Second-order perturbation theory made rigorous: a lower bound on the ²P energy of Se³¹⁺

In Se³¹⁺, N = 3 electrons move around a fixed nucleus of charge Z = 34. In atomic units their nonrelativistic Hamiltonian is H = Σ h_i + Σ 1/r_ij, with h = −½∇² − Z/r and the second sum over the 3 pairs. We bound E, the lowest energy with total spin S = 1/2, orbital angular momentum L = 1 and even parity, in the continuum and not just in a basis set. H conserves those and the z components of S and L, so we fix them all. States and levels of H always mean those of this sector. Working is shown rounded, but the final bounds have been verified in interval arithmetic from the exact integrals. Bounds on E are rounded outwards, and the windows between them come from the printed numbers. Some other working uses unrounded values, so its last digits may not match, and a number printed as zero may only be small.

Shells and pairs
The levels of h are −Z²/2n², which is −578 for the K shell (1s) and −144.5 for the L shell (2s and 2p). Call everything orthogonal to them external, or X. There h ≥ −Z²/18 = −64.22. With two K electrons, the remaining one would need l = 1, which has odd parity. The lowest occupation of the shells is KL², with a one-electron energy of −(3/4)Z² = −867. Its only ²P term comes from the configuration 1s 2p². Call it Φ. Here are the hydrogenic pair states ψ, with the mean number of pairs that Φ has in each. The last column is the squared norm of the part of ψ/r₁₂ in which both electrons are external.
pair | number | ⟨r₁₂⟩ | ⟨1/r₁₂⟩ | both external
1s2s ¹S | 0 | 0.1815 | 7.882 | –
1s2s ³S | 0 | 0.1842 | 6.390 | –
1s2p ¹P° | 3/2 | 0.1502 | 8.836 | 21.8
1s2p ³P° | 1/2 | 0.1583 | 7.675 | 5.07
2p² ³P | 1 | 0.2123 | 5.578 | 4.17

The upper bound
Summed over the pairs, the repulsion is (3/2)·8.836 + (1/2)·7.675 + 5.578 = 22.67, so the hydrogenic state has the energy −844.33. With Z − q in place of Z in its orbitals, it has −(3/4)(Z² − q²) + 0.6667(Z − q). That is least at q = 0.444, and gives E ≤ −844.47. Hydrogenic orbitals with the separate charges 34 for 1s and 32.7 for 2p give E ≤ −844.76.

Floors under the other states
Bazley's inequality says that 1/r₁₂ ≥ Π(Π r₁₂ Π)⁻¹Π for any projector Π on pair states. For each pair we may choose Π according to where the other electrons are, since that commutes with everything that acts on the pair. Take Π to project on the KL or LL pair states, whichever makes the number of K electrons 1, and Π = 0 if neither does. The resulting Hamiltonian conserves the occupation of the shells. With one K electron, each pair within the K and L shells keeps a repulsion of 1/⟨r₁₂⟩. All other pairs keep nothing.

Each other occupation that occurs in the sector has a floor under its energy.
occupation | one-electron energy ≥ | lowest term | repulsion kept | floor
KLX | −786.72 | 1s 2s ³S | 5.43 | −781.29
KX² | −706.44 | – | 0 | −706.44
L³ | −433.50 | – | 0 | −433.50
L²X | −353.22 | – | 0 | −353.22
LX² | −272.94 | – | 0 | −272.94
The only remaining occupation that symmetry doesn't rule out is X³, with a floor of −192.67.
Φ itself keeps a repulsion of 17.85, for an energy of −849.15. So far, then, E ≥ −849.15.

Treating Φ exactly
We needn't give up any repulsion in Φ. Let μ = ⟨Φ|H|Φ⟩ = −844.33, and let R = (H − μ)Φ be the residual. Divide the states orthogonal to Φ into parts, such that H is at least the operator that equals μ + g_c on part c, and let w_c be the squared norm of R in that part. For a state aΦ + Σ χ_c, completing the square in each χ_c gives
⟨H − μ + x⟩ ≥ x|a|² + Σ [2 Re(a⟨χ_c|R⟩) + (x + g_c)|χ_c|²] ≥ [x − Σ w_c/(x + g_c)]|a|².
So E ≥ μ − x whenever every x + g_c is positive and x ≥ Σ w_c/(x + g_c). This is the Feshbach–Schur, or Löwdin, bound. Each gap g_c is a floor less μ.

Since Φ is an eigenstate of Σ h_i, R is just the part of (Σ 1/r_ij)Φ that is orthogonal to Φ. Its weight in LX² is (3/2)·21.8 + (1/2)·5.07 = 35.3. Its weight in KLX can be estimated from the spherical mean Y(r) of the potential that an outer electron feels from the others. The external part of Y times its orbital has a squared norm of ⟨Y²⟩ less the part within K and L, which is 236.1 − 208.3 = 27.8 for 2p. That adds up to 55.6 over the outer electrons, and with exchange and the other moves it is 67.6. Its whole squared norm is the variance σ² = 112, and the lowest gap is g = 63.04. Temple's inequality would give x = σ²/g = 1.78. Our inequality with a single part needs x(x + 63.04) = 112, or x = 1.73. But not all of R lies at the lowest floor. With one part for each occupation, x = 1.16:
part | weight w | gap g | w/(x + g)
KLX | 67.6 | 63.04 | 1.05
KX² | 4.17 | 137.9 | 0.03
L³ | 0.0213 | 410.8 | 0.00
L²X | 5.07 | 491.1 | 0.01
LX² | 35.3 | 571.4 | 0.06

Step 1
We can divide a part further by the hydrogenic shell n of its external electrons, counting the continuum as n = ∞. Beyond shell n, each has h ≥ −Z²/2(n + 1)². At each step we try separating the next shell wherever we can, as far as n = 4 for one external electron and n = 3 for two.

The Hamiltonian H′ behind the floors discards D = H − H′ ≥ 0, whose mean in Φ is Δ = 22.67 − 17.85 = 4.82. With P = |Φ⟩⟨Φ|, our bound amounts to dropping (1 − P)D(1 − P). If we drop (1 − τP)D(1 − τP) instead, R is multiplied by τ, and Φ loses (1 − τ)²Δ. Writing s = Σ w_c/(x + g_c), the condition becomes x ≥ (1 − τ)²Δ + τ²s, which at the best τ is x ≥ sΔ/(s + Δ).

try | x falls by
separate n = 3 in KLX | 0.23
separate n = 3 in KX² | 0.01
separate n = 3 in L²X | 0.00
separate n = 3 in LX² | 0.01
use the discarded repulsion | 0.22
So we separate n = 3 in KLX. Then x = 0.92, with:
part | weight w | gap g | w/(x + g)
KLX with n = 3 for X | 17.6 | 63.04 | 0.27
KLX with n ≥ 4 for X | 50.0 | 91.14 | 0.54

Step 2
The floors don't need any repulsion in Φ. So where Π would put a pair's electron back in the L shell to make KL², we can instead project on pairs with that electron in shell n = 3. The largest eigenvalue of r₁₂ is under 13.62/Z with a K partner and 16.81/Z with an L partner, so that shell's floor in KLX rises by 34(1/13.62 + 1/16.81) = 4.52. But Φ then keeps no repulsion, so Δ grows to 22.67.

Of the four divisions that we try, we list the best one.
try | x falls by
separate n = 4 in KLX | 0.06
let the n = 3 electron of KLX feel the repulsion | 0.02
use the discarded repulsion | 0.15
So we use the discarded repulsion. Then x = 0.77, with s = 0.92.

Step 3
try | x falls by
separate n = 4 in KLX | 0.04
separate n = 3 in KX² | 0.00
separate n = 3 in L²X | 0.00
separate n = 3 in LX² | 0.00
let the n = 3 electron of KLX feel the repulsion | −0.09
So we separate n = 4 in KLX. Then x = 0.73, with:
part | weight w | gap g | w/(x + g)
KLX with n = 4 for X | 5.26 | 91.14 | 0.06
KLX with n ≥ 5 for X | 44.8 | 104.1 | 0.43

Step 4
try | x falls by
separate n = 3 in KX² | 0.00
separate n = 3 in L²X | 0.00
separate n = 3 in LX² | 0.00
let the n = 3 electron of KLX feel the repulsion | −0.08
We keep a try only if it lowers x by at least 0.02, before rounding. Here none does, so we stop.

The proof
Take x = 0.74. The lowest gap of any state is 63.04, so every x + g_c is positive, and Σ w_c/(x + g_c) = 17.565/63.779 + 5.2649/91.876 + 44.778/104.88 + 4.1700/138.63 + 0.021283/411.57 + 5.0738/491.85 + 35.278/572.13 = 0.862. With Δ = 4.816, that makes sΔ/(s + Δ) = 0.731 ≤ x. So E ≥ μ − 0.74, with μ ≥ −844.34.

Result
−845.08 ≤ E ≤ −844.76. The window of 0.32 is 1.4% of the hydrogenic state's repulsion, where Bazley's inequality alone left 4.39. For comparison, we try the hydrogenic states of two other terms, each at its best q. Both come out below our window, and the higher is 1s 2p² ⁴P. It has a repulsion of 0.6155Z, so with q = 0.410 its energy is at most −846.19. That proves that the lowest ²P state lies at least 1.11 above the lowest ⁴P state.